Effective mass along ∇z from the ground state's density, in a tetragonal lattice with space group P4/mmm

In the infinite continuum, H = −∇² + (∇²√ρ)/√ρ has ground state √ρ, where

ρ = 1 + 0.15 C₁ − 0.3 C₂
C₁ = cos x + cos y
C₂ = cos x cos z + cos y cos z

The coordinates are the phases of the reciprocal basis vectors, in which ∇² = ∂x² + ∂y² + 1.5∂z². For small k along ∇z the lowest band is φ|k|². Bound φ = m/m*, which is also a mean-field condensate's superfluid fraction at this density.

Bounds are rounded outwards (lower ones down, upper ones up). Percentages come from the printed numbers.

For periodic u, the state √ρ exp(iκ(z + u)) has energy κ²J, where J = ⟨ρ|∇(z + u)|²⟩ is a mean over the cell. The best u is exact to order κ², so φ = min J/1.5. Term by term, 0.1 ≤ ρ ≤ 1.9, so φ ≥ 0.1. By Cauchy–Schwarz, any conserved current also gives a lower bound. A uniform one gives φ ≥ 1/⟨1/ρ⟩ ≥ 0.89, and straight streamlines (Leggett) the mean of each line's harmonic mean, φ ≥ 0.94. At fixed z, ρ averages to 1, so no u(z) improves on φ ≤ 1.

Any u has a residual r = ∇·ρ∇(z + u), and correcting it would lower J by exactly ⟨r (−∇·ρ∇)⁻¹ r⟩. Replacing ρ there by its extremes puts the minimum between J − R/0.1 and J − R/1.9, where R = ⟨r (−∇²)⁻¹ r⟩. These seven waves are needed, with −∇²f = tf:

wave | t | mean square
f₁ = cos x sin z + cos y sin z | 2.5 | 1/2
f₂ = sin z | 1.5 | 1/2
f₃ = cos x cos y sin z | 3.5 | 1/8
f₄ = cos 2x sin z + cos 2y sin z | 5.5 | 1/2
f₅ = sin 2z | 6 | 1/2
f₆ = cos x cos y sin 2z | 8 | 1/8
f₇ = cos 2x sin 2z + cos 2y sin 2z | 10 | 1/2

∇z·∇C₁ = 0 and ∇z·∇C₂ = −1.5 f₁. So u = 0 has r = 0.45 f₁ and R = 0.45²×(1/2)/2.5 ≈ 0.04050, giving 0.730 ≤ φ ≤ 0.986, which gains nothing from below. Next vary u in f₁.

−∇·(C₁∇f₁) = (3/2) f₂ + 5 f₃ + (7/4) f₄
−∇·(C₂∇f₁) = (3/2) f₅ + 4 f₆ + (5/4) f₇

With coefficient c₁, J = 1.5 − 0.45 c₁ + 1.25 c₁². Near its minimum, u = 0.18 f₁ has J ≈ 1.4595 and
r = −0.0405 f₂ − 0.135 f₃ − 0.04725 f₄ + 0.081 f₅ + 0.216 f₆ + 0.0675 f₇.
Then R ≈ 0.00290 (its largest parts being 25% from f₆, 22% from f₃ and 19% from f₅), so 0.953 ≤ φ ≤ 0.972. The best u has the symmetry of ∇z·∇ρ, and all such waves up to a cutoff give:

symmetrized waves in u | J/1.5 ≤ | φ ≥ | φ ≤ | width/(1 − φ) | time
2 with t ≤ 2.5 | 0.973 | 0.956 | 0.972 | 54% | 1 ms
5 with t ≤ 6 | 0.9717 | 0.9634 | 0.9713 | 27% | 1 ms
11 with t ≤ 10.5 | 0.9707 | 0.9689 | 0.9706 | 5.7% | 1 ms
25 with t ≤ 19 | 0.97041 | 0.97012 | 0.97039 | 0.91% | 1 ms
56 with t ≤ 35 | 0.970355 | 0.970306 | 0.970352 | 0.16% | 2 ms
127 with t ≤ 62.5 | 0.9703444 | 0.9703394 | 0.9703442 | 0.016% | 3 ms
282 with t ≤ 109 | 0.97034329 | 0.97034299 | 0.97034327 | 0.00094% | 5 ms

So 1.03056313 ≤ m*/m ≤ 1.03056343. Second order in ρ − 1 gives 1 − 0.04050/1.5, which is provably too high, by about 9.0% of 1 − φ. Along ∇x, φ lies in [0.9783, 0.9784], so that direction is lighter.

Changing the modulation gives:

ρ | second order | certified φ
1 + 0.075 C₁ − 0.15 C₂ | 0.9933 | [0.9931, 0.9932]
1 − 0.3 C₂ | 0.9730 | [0.9718, 0.9719]
1 + 0.15 C₁ | 1 | 1